Casimir bounds for Cr₈ as an 8-site fragment of the face-centred cubic lattice

All 8 sites are Cr³⁺ (s = 3/2). H = Σ J Sᵢ·Sⱼ over 14 bonds (model values, cm⁻¹):
J = 8 on 1–2, 1–3, 2–5, 6–7, 6–8
J = 4 on 1–4, 2–4, 3–4, 3–5, 3–6, 4–5, 4–6, 4–7, 5–6
Bound E₀, the lowest of its 65,536 energies, by splitting H into solvable pieces.

Bounds are rounded outwards (lower ones down, upper ones up). Gaps, the slack and its shares come from the printed numbers.

If H is a sum of pieces, E₀ is at least the sum of their lowest eigenvalues. S(A) sums the spins on the sites A, so S(A)² = Σ s(s+1) + 2Σ Sᵢ·Sⱼ. Two such spins of sizes a and b, coupled to c (written a ⊗ b → c), have S(A)·S(B) = [c(c+1) − a(a+1) − b(b+1)]/2. Images are under (1 2)(3 5).

Minimizing each bond, E₀ ≥ −5×8×(3/2)×(3/2 + 1) − 9×4×(3/2)×(3/2 + 1) = −285. That would need S₄·S(1,2,3,5,6,7) = −6×3.75 = −22.5, below its minimum −15.

A star is a site with some of its neighbours. A linear program shares the couplings among stars:
  2 S₆·S(3,4,7,8) ≥ −2×(3/2)×(6 + 1) = −21; likewise S₆·S(4,5,7,8)
  2 S₃·S(1,4,5) ≥ −2×(3/2)×(9/2 + 1) = −16.5; likewise S₅·S(2,3,4)
  2 S₄·S(1,5,7) ≥ −2×(3/2)×(9/2 + 1) = −16.5; likewise S₄·S(2,3,7)
  2 S₆·S(3,7,8) ≥ −2×(3/2)×(9/2 + 1) = −16.5; likewise S₆·S(5,7,8)
  4 S₁·S(2,3) ≥ −4×(3/2)×(3 + 1) = −24; likewise S₂·S(1,5)
  2 S₁·S(3,4) ≥ −2×(3/2)×(3 + 1) = −12; likewise S₂·S(4,5)
Pairs in several pieces get their full J: 2×4 = 8 on 1–2; 4 + 2×2 = 8 on 1–3; 2×2 = 4 on 1–4, 3–4, 3–5, 3–6, 4–6, 4–7; 4×2 = 8 on 6–7, 6–8 (and pairs equivalent by symmetry). So E₀ ≥ −2×21 − 2×16.5 − 2×16.5 − 2×16.5 − 2×24 − 2×12 = −213. No weights do better: ⟨Sᵢ·Sⱼ⟩ = −2.25 on 1–2, 1–4, 2–4, 3–4, 3–5, 3–6, 4–5, 4–6, 5–6, 6–7; −3.75 on 1–3, 2–5, 4–7, 6–8 obeys all such inequalities at this energy. But it makes S(3,4,5,6)² = 15 + 2×(−6×2.25) = −12, below its minimum 0.

Adding triangles and tetrahedra:
  4 S₁·S(2,3) ≥ −4×(3/2)×(3 + 1) = −24; likewise S₂·S(1,5)
  2 S(1,3,4)² ≥ 2×(1/2)×(3/2) = 1.5; likewise S(2,4,5)²
  2 S(3,5,6)² ≥ 2×(1/2)×(3/2) = 1.5
  2 S(4,6,7)² ≥ 2×(1/2)×(3/2) = 1.5
  4 S₆·S(7,8) ≥ −4×(3/2)×(3 + 1) = −24
  4 S₆·S₈ ≥ −4×(3/2)×(3/2 + 1) = −15
Pairs in several pieces get their full J: 2×4 = 8 on 1–2, 1–3, 6–7, 6–8 (and pairs equivalent by symmetry). Subtract the squares' s(s+1) terms, 24×3.75 = 90. So E₀ ≥ −2×24 + 2×1.5 + 1.5 + 1.5 − 24 − 15 − 90 = −171. Bicliques such as S(1,5)·S(2,3,4) gain nothing.

S(A)², S(B)² and S(A)·S(B) commute, so mixed pieces are solvable too, bonded or not:
  4 S₆·S(3,4,5,7,8) + (2/3) S(3,4,5,7,8)² is least at 3/2 ⊗ 9/2 → 3: 4×(−33/4) + (2/3)×(99/4) = −33/2
  (16/7) S₁·S(2,3,4,7) + (3/7) S(2,3,4,7)² is least at 3/2 ⊗ 4 → 5/2: (16/7)×(−15/2) + (3/7)×20 = −60/7 [2 images]
  (3/7) S(1…5)² ≥ (3/7)×(1/2)×(3/2) = 9/28
  −(22/21) S₇·S(1,2,3,5) + (3/7) S(1,2,3,5)² is least at 3/2 ⊗ 1 → 5/2: −(22/21)×(3/2) + (3/7)×2 = −5/7
  −(4/3) S₈·S(3,4,5,7) + (10/21) S(3,4,5,7)² is least at 3/2 ⊗ 2 → 7/2: −(4/3)×3 + (10/21)×6 = −8/7
  (6/7) S₁·S(2,3) − (9/7) S(2,3)² is least at 3/2 ⊗ 3 → 3/2: (6/7)×(−6) − (9/7)×12 = −144/7 [2 images]
  4 S₆·S(7,8) ≥ −4×(3/2)×(3 + 1) = −24
  −(44/21) S₇·S(1,3) + (11/7) S(1,3)² is least at 3/2 ⊗ 1 → 5/2: −(44/21)×(3/2) + (11/7)×2 = 0 [2 images]
Pairs in several pieces get their full J: 2×16/7 + 4×6/7 = 8 on 1–2; 22/7 + 16/7 + 3×6/7 = 8 on 1–3; 16/7 + 2×6/7 = 4 on 1–4; 3×6/7 − 18/7 = 0 on 1–5; 16/7 + 6/7 − 22/21 − 44/21 = 0 on 1–7; 4/3 + 20/21 + 2×6/7 = 4 on 3–4, 3–5, 4–7; 4/3 + 20/21 + 6/7 − 22/21 − 44/21 = 0 on 3–7; 4/3 − 4/3 = 0 on 3–8, 4–8, 7–8; 2×4 = 8 on 6–7, 6–8 (and pairs equivalent by symmetry). Subtract the squares' s(s+1) terms, (41/3)×(15/4) = 205/4. So E₀ ≥ −33/2 − 2×60/7 + 9/28 − 5/7 − 8/7 − 2×144/7 − 24 − 205/4 = −1061/7.

Any state's mean energy bounds E₀ from above. A collinear state with 2, 3, 6 down frustrates 1–4, 3–6, 4–5, 4–7 and gives −5×18 − 5×9 + 4×9 = −99. In a coupled state Sᵢ acts as gᵢS(A) (projection theorem), with g = 1 at first. Joining A to B adds the energy K times the product S(A)·S(B), where K = Σ J gᵢgⱼ over the bonds between them:
  Align S(1,5) to 3: g = 1/2.
  Align S(2,3) to 3: g = 1/2.
  S(1,5) with S(2,3), 3 ⊗ 3 → 1: product (2 − 12 − 12)/2 = −11, K = 3×8×(1/2)×(1/2) + 4×(1/2)×(1/2) = 7, energy −77; g scales by 1/2 and 1/2.
  S(1,2,3,5) with S₄, 1 ⊗ 3/2 → 1/2: product (0.75 − 2 − 3.75)/2 = −2.5, K = 4×4×(1/4) = 4, energy −10; g scales by (2 − 2.5)/0.75 = −2/3 and 5/3.
  S(1…5) with S₇, 1/2 ⊗ 3/2 → 1: product (2 − 0.75 − 3.75)/2 = −1.25, K = 4×(5/3) = 20/3, energy −25/3; g scales by (0.75 − 1.25)/2 = −1/4 and 5/4.
  S(1…5,7) with S₈, 1 ⊗ 3/2 → 5/2: product (8.75 − 2 − 3.75)/2 = 1.5, K = 0, energy 0; g scales by (2 + 1.5)/8.75 = 2/5 and 3/5.
  S(1…5,7,8) with S₆, 5/2 ⊗ 3/2 → 1: product (2 − 8.75 − 3.75)/2 = −5.25, K = 2×4×(1/60) + 4×(−1/6) + 8×(1/2) + 8×(3/5) = 124/15, energy −43.4.
So E₀ ≤ −77 − 10 − 25/3 − 43.4 = −2081/15, with S = 1.

method | certified E₀ | relative gap to −142.18
14 bonds | ≥ −285.00 | 100%
+ 114 stars | ≥ −213.00 | 50%
+ 9 triangles and tetrahedra | ≥ −171.00 | 20%
+ 17 bicliques | ≥ −171.00 | 20%
11 pieces as above | ≥ −151.58 | 6.6%
best mixed pieces found (0.1 s) | ≥ −150.47 | 5.8%
SDP, ⟨O†O⟩ ≥ 0 for O linear in the spins (18 moments, <0.1 s) | ≥ −179.55 | 26%
SDP, O quadratic (244 moments, 0.1 s) | ≥ −143.19 | 0.71%
collinear | ≤ −99.00 | 30%
coupled | ≤ −138.73 | 2.4%
matrix-product state (34 multiplets kept, S = 1, 0.8 s) | ≤ −142.18 | 0

Uncertified ⟨Sᵢ·Sⱼ⟩, averaged over images, in the matrix-product state (coupled state in brackets): −2.83 (−2.75) on 1–2, −2.88 (−2.75) on 1–3, −0.08 (−0.63) on 1–4, −1.08 (−0.63) on 3–4, −2.00 (−2.75) on 3–5, −0.69 (−0.09) on 3–6, 1.70 (0.88) on 4–6, −2.75 (−2.08) on 4–7, −2.69 (−2.63) on 6–7, −3.12 (−3.15) on 6–8. The last split's slack, −142.18 + 151.58 = 9.4, divides among its pieces by how far their means in that state (from unrounded correlations) exceed their minima:
piece | mean | minimum | share with images
−(44/21) S₇·S(1,3) + (11/7) S(1,3)² | 1.3 | 0 | 28%
4 S₆·S(3,4,5,7,8) + (2/3) S(3,4,5,7,8)² | −14.48 | −16.5 | 21%
(6/7) S₁·S(2,3) − (9/7) S(2,3)² | −19.83 | −144/7 | 16%
(16/7) S₁·S(2,3,4,7) + (3/7) S(2,3,4,7)² | −7.93 | −60/7 | 14%
−(4/3) S₈·S(3,4,5,7) + (10/21) S(3,4,5,7)² | −0.26 | −8/7 | 9%
4 S₆·S(7,8) | −23.24 | −24 | 8%
(3/7) S(1…5)² | 0.49 | 9/28 | 2%
−(22/21) S₇·S(1,2,3,5) + (3/7) S(1,2,3,5)² | −0.55 | −5/7 | 2%